Temple's bound for an excited level of H₆⁵⁺ as a piece of the triangular lattice

Nuclei 1–6, each of charge 1, are fixed in the xy plane at (0,0), (0,2), (2,0), (2,2), (3,1) and (5,1), with x in units of 1.25 and y in units of 1.25√3. An electron in ℝ³, at distances r₁, …, r₆ from them, has H = −½Δ − 1/r₁ − … − 1/r₆ in atomic units. We enclose the lowest level E that transforms like y under C₂v, about the centroid, from a trial function's mean ⟨H⟩ and variance σ².

Bounds are rounded outwards (lower ones down, upper ones up), and gaps come from the printed numbers. Each basis's ⟨H⟩ and Eckart's numerator are rounded up, and ρ and Eckart's denominator down.

The point group C₂v makes the sites within {1,2} and {3,4} equivalent. The distances, which the sums use unrounded, are
site | to 1 | to 2 | to 3 | to 4 | to 5 | to 6 | others' charge/distance, summed
1 | 0 | 4.33 | 2.5 | 5 | 4.33 | 6.61 | 1.21
3 | 2.5 | 5 | 0 | 4.33 | 2.5 | 4.33 | 1.46
5 | 4.33 | 4.33 | 2.5 | 2.5 | 0 | 2.5 | 1.66
6 | 6.61 | 6.61 | 4.33 | 4.33 | 2.5 | 0 | 1.16

All trial functions below have E's symmetry. If ρ is at most the next level of that symmetry, then ⟨(H−E)(H−ρ)⟩ ≥ 0, so E ≥ ⟨H⟩ − σ²/(ρ − ⟨H⟩) once ⟨H⟩ < ρ. Birman–Schwinger with N Sturmian shells on each of the 6 sites and a bounded tail certifies these floors under the first three such levels:
N | lowest | second | third | time
2 | −3.58 | −3.55 | −2.47 | 80 ms
4 | −2.23 | −2.06 | −1.47 | 50 ms
6 | −2.01 | −1.71 | −1.26 | 0.2 s
8 | −1.97 | −1.63 | −1.22 | 0.2 s
12 | −1.96 | −1.60 | −1.20 | 2.3 s
13 | −1.953 | −1.591 | −1.196 | 3.7 s
So take ρ = −1.6.

As a first trial function u, add up
4e^(−0.6rᵢ²) + 2e^(−4rᵢ²) for i = 1, and its negative for i = 2;
2e^(−0.12rᵢ²) + 10e^(−0.6rᵢ²) + 5e^(−4rᵢ²) for i = 3, and its negative for i = 4.
With T = −½Δ and V = T − H, normalized u has ⟨T⟩ = 0.657, ⟨V⟩ = 2.562, ‖Tu‖² = 1.225, 2⟨Tu,Vu⟩ = 4.985 and ⟨V²⟩ = 7.710. So ⟨H⟩ is in [−1.905, −1.904] and σ² = ‖Hu‖² − ⟨H⟩² ≈ 1.225 − 4.985 + 7.710 − 3.627, from unrounded integrals, is at most 0.324, which gives E ≥ −1.905 − 0.324/0.304 ≥ −2.98.

Now give each site Gaussians with exponents 0.012×2.5ʲ, j = 0–32 for s, 0–16 for p, 0–7 for d and 2–5 for f, and keep their combinations of that symmetry; the interval integrals take 37 s. Temple uses the Ritz vector, and Lehmann's bound is Temple's maximized over the basis, which grows in j or in angular momentum, whichever gives the smaller σ². The split is the percentage of σ² within 0.1 of a site, from 0.1 to 1, and beyond 1 (uncertified).
basis | size | ⟨H⟩ | σ² ≤ | split | Temple | Lehmann | its gap/(−E)
s, j≤4 | 10 | −1.878 | 0.406 | 35/52/13 | −3.34 | −3.16 | 66%
s, j≤7 | 16 | −1.921 | 0.256 | 75/16/9 | −2.72 | −2.59 | 34%
s, j≤11 | 24 | −1.922 | 0.0773 | 57/14/29 | −2.17 | −2.14 | 11%
s, j≤16 | 34 | −1.922 | 0.0381 | 13/29/58 | −2.05 | −2.03 | 5.5%
sp, j≤16 | 136 | −1.9469 | 0.00628 | 68/9/23 | −1.966 | −1.965 | 0.93%
sp, j≤21 | 146 | −1.94697 | 0.00256 | 22/23/55 | −1.9544 | −1.9533 | 0.33%
spd, j≤21 | 210 | −1.94751 | 0.000580 | 75/7/18 | −1.9492 | −1.9492 | 0.087%
spd, j≤26 | 220 | −1.947510 | 0.000189 | 24/22/54 | −1.94806 | −1.94801 | 0.026%
spdf, j≤26 | 268 | −1.947530 | 5.98×10⁻⁵ | 77/9/14 | −1.94771 | −1.94769 | 0.0082%
spdf, j≤32 | 280 | −1.9475309 | 1.82×10⁻⁵ | 22/31/47 | −1.947584 | −1.947572 | 0.0021%
In the last row Temple's bound is 1.82×10⁻⁵/0.348 ≈ 5.2×10⁻⁵ under ⟨H⟩, and beats the Sturmian floor −1.953.

Raising the top exponent from 7.3 to 286 divides σ² by 3.3 and lifts Temple's bound by 0.55, while the unrounded ⟨H⟩ moves by 0.001. A missing cusp costs variance in proportion to (charge × ψ)² at the site. The best ψ has |ψ| = 0.17 at {1,2}, |ψ| = 0.41 at {3,4}, |ψ| < 0.0001 at {5} and |ψ| < 0.0001 at {6}, which, counting every site, predicts shares of 15%, 85%, <1% and <1%; within 0.1 of the sites, the row spdf, j≤26 has 15%, 84%, <1% and <1%.

Leaving out some of the 280 functions moves the two unrounded bounds as follows:
left out | ⟨H⟩ rises by | Lehmann falls by
j>11 | 5.4×10⁻⁶ | 0.11
exponents up to 0.03 | 5.1×10⁻⁸ | 1.5×10⁻⁷
p | 0.00076 | 0.011
d | 0.00037 | 0.0035
f | 2.1×10⁻⁵ | 0.00031
those on {1,2} | 0.010 | 0.0060
those on {3,4} | 0.069 | 0.13
those on {5} | 0.00032 | 0.0034
those on {6} | 3.0×10⁻⁶ | 3.6×10⁻⁵

The second level's floor from N = 4, −2.06, is under E itself and can't serve as ρ. With ρ = −1.71 from N = 6, Temple's last gap would be 7.7×10⁻⁵ in place of 5.2×10⁻⁵. Lehmann's method with two levels under ρ = −1.2 gives E ≥ −1.947550. Its floor for the second level of this symmetry, with the second Ritz value, puts that level in [−1.581497, −1.581459], which is [0.366033, 0.366091] above E. By Eckart's inequality, at most (⟨H⟩ − E)/(ρ − E) ≤ 2.0×10⁻⁵/0.347 ≤ 5.8×10⁻⁵ of the last Ritz vector's squared norm lies outside the true state. Altogether −1.94755 ≤ E ≤ −1.9475309.